A one-dimensional cluster A₂BC with contact forces

The real line holds two bosons A of mass 1, one particle B of mass 1 and one particle C of mass 1. H = Σpᵢ²/2mᵢ + Σgᵢⱼδ(xᵢ − xⱼ) over six pairs (ħ = 1), where g(AA) = −2, g(AB) = −1, g(AC) = −3 and g(BC) = 1. Is A₂BC stable, and where is the bottom E of its spectrum?

Decimal bounds, including those on the margin of stability, are rounded outwards (lower ones down, upper ones up). Percentages come from the printed bounds.

A pair of reduced mass μ has the cusp exp(−κ|x|), with κ = −μg: κ(AA) = 2 × 1/2 = 1, κ(AB) = 1 × 1/2 = 1/2, κ(AC) = 3 × 1/2 = 3/2 and κ(BC) = −1 × 1/2 = −1/2. So A₂ is bound at −½ × 1 × 2 = −1, AB is bound at −½ × 1/2 × 1 = −1/4 and AC is bound at −½ × 3/2 × 3 = −9/4.

Hall–Post: the internal kinetic energy is the sum of the pairs' relative ones with weights (mᵢ + mⱼ)/4, and each weight divides that pair's energy. Dropping the BC repulsion leaves E ≥ −1/(1/2) − 2 × (1/4)/(1/2) − 2 × (9/4)/(1/2) = −12.

Barta: E is at least the least Hψ/ψ of any positive ψ. The product ψ of the six cusps cancels every δ, and decays in each gap at the rate a = Σκ of the pairs spanning it. With vᵢ = −∂ᵢ ln ψ/mᵢ, the six orderings up to reflection have
ordering | a | v | Hψ/ψ = −Σ½mv² | probability
AABC | 3, 4, 5/2 | −3, −1, 3/2, 5/2 | −9/2 − 1/2 − 9/8 − 25/8 = −37/4 | 15/398
AACB | 3, 4, 1/2 | −3, −1, 7/2, 1/2 | −9/2 − 1/2 − 49/8 − 1/8 = −45/4 | 75/398
ABAC | 3, 5/2, 5/2 | −3, 1/2, 0, 5/2 | −9/2 − 1/8 − 25/8 = −31/4 | 12/199
ABCA | 3, 5/2, 3 | −3, 1/2, −1/2, 3 | −9/2 − 1/8 − 1/8 − 9/2 = −37/4 | 10/199
ACAB | 3, 5/2, 1/2 | −3, 1/2, 2, 1/2 | −9/2 − 1/8 − 2 − 1/8 = −27/4 | 60/199
BAAC | 1/2, 5/2, 5/2 | −1/2, −2, 0, 5/2 | −1/8 − 2 − 25/8 = −21/4 | 72/199
The least value, in AACB, proves E ≥ −45/4 = −11.2500. The probabilities go as 1/Πa, and averaging gives E ≤ −5839/796 ≤ −7.3354.

The v need not be a gradient. Squaring ∂ᵢ + mᵢvᵢ proves E ≥ −max Σ½mv² whenever the separation speeds of two neighbours, before and after their exchange, add up to at least −2g: 4 for AA, 2 for AB, 6 for AC and −2 for BC. The optimum rounds to this, with v reversed and negated in mirror images.
ordering | v | Σ½mv²
AABC | −2.82, −0.82, 1.66, 2 | 7.6902
AACB | −2.63, −0.63, 2.8, 0.46 | 7.6827
ABAC | −2.8, 0.29, −0.19, 2.72 | 7.6793
ABCA | −2.79, 0.57, −0.43, 2.66 | 7.68475
ACAB | −3.01, −0.26, 2.31, 0.95 | 7.68315
BAAC | −1, −2.09, −0.09, 3.16 | 7.6809
In AACB, for instance, AA has 2 × 2 = 4, AC has 3.43 + 2.57 = 6 with ACAB and CB has −2.34 + 0.34 = −2 with AABC. Hence E ≥ −7.6902.

For an upper bound, let the rate in a gap depend freely on the two groups that it separates: a = 2.9 for A–ABC, 0.74 for B–A₂C, 2.9 for C–A₂B, 3.7 for A₂–BC and 2.9 for AB–AC.
ordering | probability, rounded to sum to 1 | v | Σ½mv² | contacts Σga
AABC | 0.0573 | −2.9, −0.8, 0.8, 2.9 | 9.050 | −5.8 − 3.7 + 2.9 = −6.6
AACB | 0.2243 | −2.9, −0.8, 2.96, 0.74 | 9.180 | −5.8 − 11.1 + 0.74 = −16.16
ABAC | 0.0730 | −2.9, 0, 0, 2.9 | 8.410 | −2.9 − 2.9 − 8.7 = −14.5
ABCA | 0.0730 | −2.9, 0, 0, 2.9 | 8.410 | −2.9 + 2.9 − 8.7 = −8.7
ACAB | 0.2862 | −2.9, 0, 2.16, 0.74 | 6.812 | −8.7 − 8.7 − 0.74 = −18.14
BAAC | 0.2862 | −0.74, −2.16, 0, 2.9 | 6.812 | −0.74 − 5.8 − 8.7 = −15.24
The unrounded entries give E ≤ −7.5457, and sums of 3, 8 and 24 such functions, with identical particles told apart and then symmetrized, give −7.5725, −7.5938 and −7.5969 (0.57 s).

Against E ≤ −7.5969, relative gaps are 58% for Hall–Post, 48% for Barta and 1.1% for the unrounded v, whose bound is −7.6827 (10 ms). Dropping the BC repulsion lowers that to −8.295. Uncertified, the optimum's multipliers (and the trial state) give probability 0.259 (0.281) to ACAB, 0.246 (0.267) to BAAC and 0.259 (0.236) to AACB, the trial state's three likeliest orderings, while ⟨δ⟩ is 1.61 (1.62) for AA, 0.71 (0.66) for AB, 1.86 (1.86) for AC and 0.44 (0.51) for BC.

The same bound on the fragments gives thresholds of at least −7.2074 for B + A₂C, −5/2 for AB + AC, at least −2.3120 for A + ABC, at least −1.8832 for C + A₂B and −1 for A₂ + BC. So A₂BC is stable, by at least 0.3895, or about 5.1% of |E|.